Is there a gap in a chain of 4 species with biased exchange?

Each site of an infinite chain has the states |0⟩, |1⟩, |2⟩, |3⟩, and H = Σhᵢ, where hᵢ acts on 2 consecutive sites as 3P₁ + P₂ + P₃ + P₄ + P₅ + P₆ + (1/4)P₇, with orthogonal projectors on
P₁: |01⟩ − 3|10⟩
P₂: |02⟩ − 4|20⟩
P₃: |03⟩ − 2|30⟩
P₄: 2|12⟩ − 3|21⟩
P₅: |13⟩ − 2|31⟩
P₆: |23⟩ − 2|32⟩
P₇: the span of |11⟩, |22⟩, |33⟩
Bound Δ, the infimum of the positive spectrum over all finite defects and domain walls between zero-energy states.

All bounds are rounded outwards (lower ones down, upper ones up). The percentage width comes from the printed bounds, as does the percentage after “at least”, which is rounded down.

The moves conserve the counts N(1), N(2) and N(3). Up to period 3, the repeating pattern on which no term acts is 0.

Upper bounds. H maps a finite defect in such patterns only to other shapes and positions of it, and any positive level among these is at least Δ (z is the Bloch phase per step, tried at ±1). A search of hundreds of defects for low levels gave these examples:
- …000 1 000… only hops, in steps of 1. On it 10H = 30 − 9z − 9z⁻¹. At z = 1 this is 6/5.
- …000 2 000… only hops, in steps of 1. On it 17H = 17 − 4z − 4z⁻¹. At z = 1 this is 9/17.
- …000 3 000… only hops, in steps of 1. On it 5H = 5 − 2z − 2z⁻¹. At z = 1 this is 1/5.

On 3 sites, h₁+h₂ splits the strings on which it acts into connected classes. Those with the lowest nonzero levels are:
003 030 300: [[1,−2,0], [−2,5,−2], [0,−2,4]]/5, eigenvalues 0, 3/5, 7/5
011 101 110: [[11,−18,0], [−18,60,−18], [0,−18,59]]/20, characteristic polynomial 400x³ − 2600x² + 4201x − 813, eigenvalues 0.223, 2.27, 4.00
013 031 103 130 301 310: [[5,−4,−9,0,0,0], [−4,10,0,0,−4,0], [−9,0,29,−4,0,0], [0,0,−4,10,0,−4], [0,−4,0,0,11,−9], [0,0,0,−4,−9,35]]/10, characteristic polynomial x(5x − 3)(5x − 7)(25x³ − 200x² + 471x − 276), eigenvalues 0, 3/5, 0.876, 7/5, 3.26, …
022 202 220: [[21,−16,0], [−16,68,−16], [0,−16,81]]/68, characteristic polynomial 4624x³ − 11560x² + 8125x − 1317, eigenvalues 0.231, 0.902, 1.37
033 303 330 (and 4 more with this spectrum): [[9,−8,0], [−8,20,−8], [0,−8,21]]/20, characteristic polynomial 400x³ − 1000x² + 661x − 93, eigenvalues 0.192, 0.804, 1.50
111 (and 2 more with this spectrum): 1/2
112 121 211 (and 1 more with this spectrum): [[29,−24,0], [−24,52,−24], [0,−24,49]]/52, characteristic polynomial 2704x³ − 6760x² + 4325x − 557, eigenvalues 0.172, 0.770, 1.56

A short certificate, checked exactly, is M = 0.4{h₁,h₂} + 0.6{h₂,h₃} + {h₁,h₃} + ΣᵢΣ_P aᵢ(P) g(P) Pᵢ ≥ 0, where h = Σg(P) P:
projector | g | a₁, a₂, a₃ | g − Σa
P₁ | 3 | 1.3, 1.2, 0.44 | 0.06
P₂ | 1 | 0.15, 0.75, 0.04 | 0.06
P₃ | 1 | 0.35, 0.4, 0.19 | 0.06
P₄ | 1 | 0.2, 0.45, 0.29 | 0.06
P₅ | 1 | 0.2, 0.4, 0.34 | 0.06
P₆ | 1 | 0, 0.6, 0.34 | 0.06
P₇ | 1/4 | 0.05, 0.09, 0.05 | 0.06
The anticommutators have total weight 1 at each distance up to 2, as in H², and farther terms commute and have products ≥ 0. So the translates of M add up to at most H² − 0.06H, and Δ ≥ 0.06.

Lower bounds. Let εₘ be the least nonzero level of m consecutive terms with open ends. Terms more than 1 apart commute, so their products are ≥ 0, and ‖h‖ ≤ 3. Squaring the block and adding its translates, as Knabe did, then gives Δ ≥ (mεₘ − 3)/(m − 1), which no length below makes positive. More flexibly, a semidefinite program makes Σᵢⱼhᵢhⱼ/(m − |i − j|) − γΣhᵢ/m + Y⊗1 − 1⊗Y ≥ 0 on the block, where Y acts on the excited states of m − 1 terms, within each class of strings that they connect. Over all translates Y cancels and only distant products are missing, so H² ≥ γH and Δ ≥ γ.
m | largest matrix | εₘ ≥ | in the class of | unknowns in Y | γ | seconds
2 | 6 | 0.1717 | 112 | 9 | 0.0598 | 0.1
3 | 24 | 0.1391 | 1223 | 126 | 0.158 | 0.2
4 | 60 | 0.1372 | 01223 | 1413 | 0.199999 | 2
5 | 180 | 0.1370 | 001223 | – | not run | 0.3

What mattered at m = 4. Each version of that inequality is limited by a worst block state (uncertified), whose products at distance 0, 1, … add up to about the best γ, in units of its energy. With Y = 0 it has 2, 59, 32, 7% of its energy on successive terms, whereas Y forces equal shares.
version | % of its energy in the leading parts of h | products by distance | γ
Y = 0 | P₇: 80, P₄: 12, P₅: 7, P₁: 1, the rest: <1 | 0.4164, −0.3570, 0.0019, 0.0001 | 0.0613
no products beyond distance 1 | P₃: 100 | 1.000, −0.800 | 0.199999
full | P₃: 100 | 1.000, −0.800, ≈0, ≈0 | 0.199999

So 0.199999 ≤ Δ ≤ 1/5, a width of under 0.001% of the upper bound. The level ε₅ ≤ 0.1371, with <1, 1, 21, 68, 10% of its energy on successive terms, lies at least 31% below Δ: the ends put it inside the bulk gap.